The magnetization curve of the spin-½ Heisenberg ladder with alternating rungs

Each cell n ∈ ℤ has spins aₙ, bₙ, cₙ and dₙ of length ½ (ħ = 1), and

H = H₀ − h Sᶻ_total, with H₀ = Σₙ [aₙ·cₙ + bₙ·dₙ + cₙ·aₙ₊₁ + dₙ·bₙ₊₁ − aₙ·bₙ + 0.25 cₙ·dₙ].

Bound M, the ground state's Sᶻ per cell, for h ≥ 0.

Bounds on energies, M and h are rounded outwards (lower ones down, upper ones up). Widths come from the printed bounds.

Let e(h) be the ground-state energy per cell. At h = 1.4, the translates of

K = a₂·c₂ + b₂·d₂ + c₁·a₂ + d₁·b₂ − a₂·b₂ + 0.125 c₁·d₁ + 0.125 c₂·d₂ − 1.4 aᶻ₂ − 1.4 bᶻ₂ − 0.7 cᶻ₁ − 0.7 cᶻ₂ − 0.7 dᶻ₁ − 0.7 dᶻ₂

add up to H. The lowest sectors of K begin at −2.249 for total Sᶻ = 0 (20 states), −2.674 for 1 (15), −2.402 for 2 (6) and −1.9875 for 3 (1). So e(1.4) ≥ −2.674.

Below, L ≤ e comes in the same way from clusters of up to ten spins, with the best added operator that cancels between translates. These are separate certificates, which are not printed, and L(1.4) = −2.448 improves on the bound from K. A matrix-product state with ⟨H₀⟩ ≤ ε and magnetization m (both rounded safely) gives e ≤ U = ε − hm, rounded up. Reversing all spins shows that M ≥ 0 for h > 0. A ground state at h is a trial state at h′, so (h′ − h)M ≤ U(h) − L(h′), and the best h′ on each side gives the last column. A cluster certificate proves M = 2 for h > 2.001.

h | ε | m | U | L | proved M
0 | −1.85 | 0 | −1.85 | −1.927 | within ±0.31
0.2 | −1.8389 | 0.0888 | −1.8566 | −1.937 | 0 to 0.43
0.4 | −1.8053 | 0.201 | −1.8857 | −1.971 | 0 to 0.52
0.6 | −1.7475 | 0.3163 | −1.9372 | −2.032 | 0.01 to 0.61
0.8 | −1.6612 | 0.4394 | −2.0127 | −2.109 | 0.12 to 0.73
1 | −1.5401 | 0.5737 | −2.1138 | −2.194 | 0.23 to 0.84
1.2 | −1.374 | 0.7244 | −2.2432 | −2.301 | 0.35 to 1.01
1.4 | −1.1452 | 0.9 | −2.4052 | −2.448 | 0.52 to 1.21
1.6 | −0.8202 | 1.116 | −2.6058 | −2.647 | 0.78 to 1.41
1.8 | −0.3005 | 1.4205 | −2.8574 | −2.887 | 1.05 to 1.66
2 | 0.81251 | 2 | −3.18749 | −3.18751 | 1.50 to 2
2.2 | 0.8125 | 2 | −3.5875 | −3.5875 | 2

The trial magnetization rises at every step of this grid until it saturates.

At h = 1, the rows 0.4 and 1.4 give (−1.971 + 2.1138)/0.6 ≤ M ≤ (−2.1138 + 2.448)/0.4. That interval depends on the cluster (a run of sites in the order a₁, b₁, c₁, d₁, a₂, …) as follows.

best of up to three clusters of each length, by the sum of both L | L(0.4) | L(1.4) | M(1) | width, as a part of saturation | time
c₁…d₂ | −2.182 | −2.674 | 0 to 1.41 | 71% | 0.08 s
b₁…d₂ | −2.122 | −2.586 | 0 to 1.19 | 60% | 0.3 s
a₁…d₂ | −2.049 | −2.508 | 0.10 to 0.99 | 45% | 0.5 s
c₁…c₃ | −2.009 | −2.476 | 0.17 to 0.91 | 37% | 2 s
first table (up to 10 spins) | −1.971 | −2.448 | 0.23 to 0.84 | 31% | 7 s

The rounded table can't prove an exactly flat plateau, but it limits how wide one can be. A state of magnetization M has ⟨H₀⟩ ≥ L + hM for every row of the first table. To be a ground state it must lie at or below every trial energy, which is possible only between the fields listed here for chosen values of M.

M | ⟨H₀⟩ ≥ | lowest h | highest h
0 | −1.927 | 0 | (−1.7475 + 1.927)/0.3163 ≤ 0.57
1 | −1.047 | (−1.047 + 1.374)/(1 − 0.7244) ≥ 1.18 | (−0.3005 + 1.047)/(1.4205 − 1) ≤ 1.78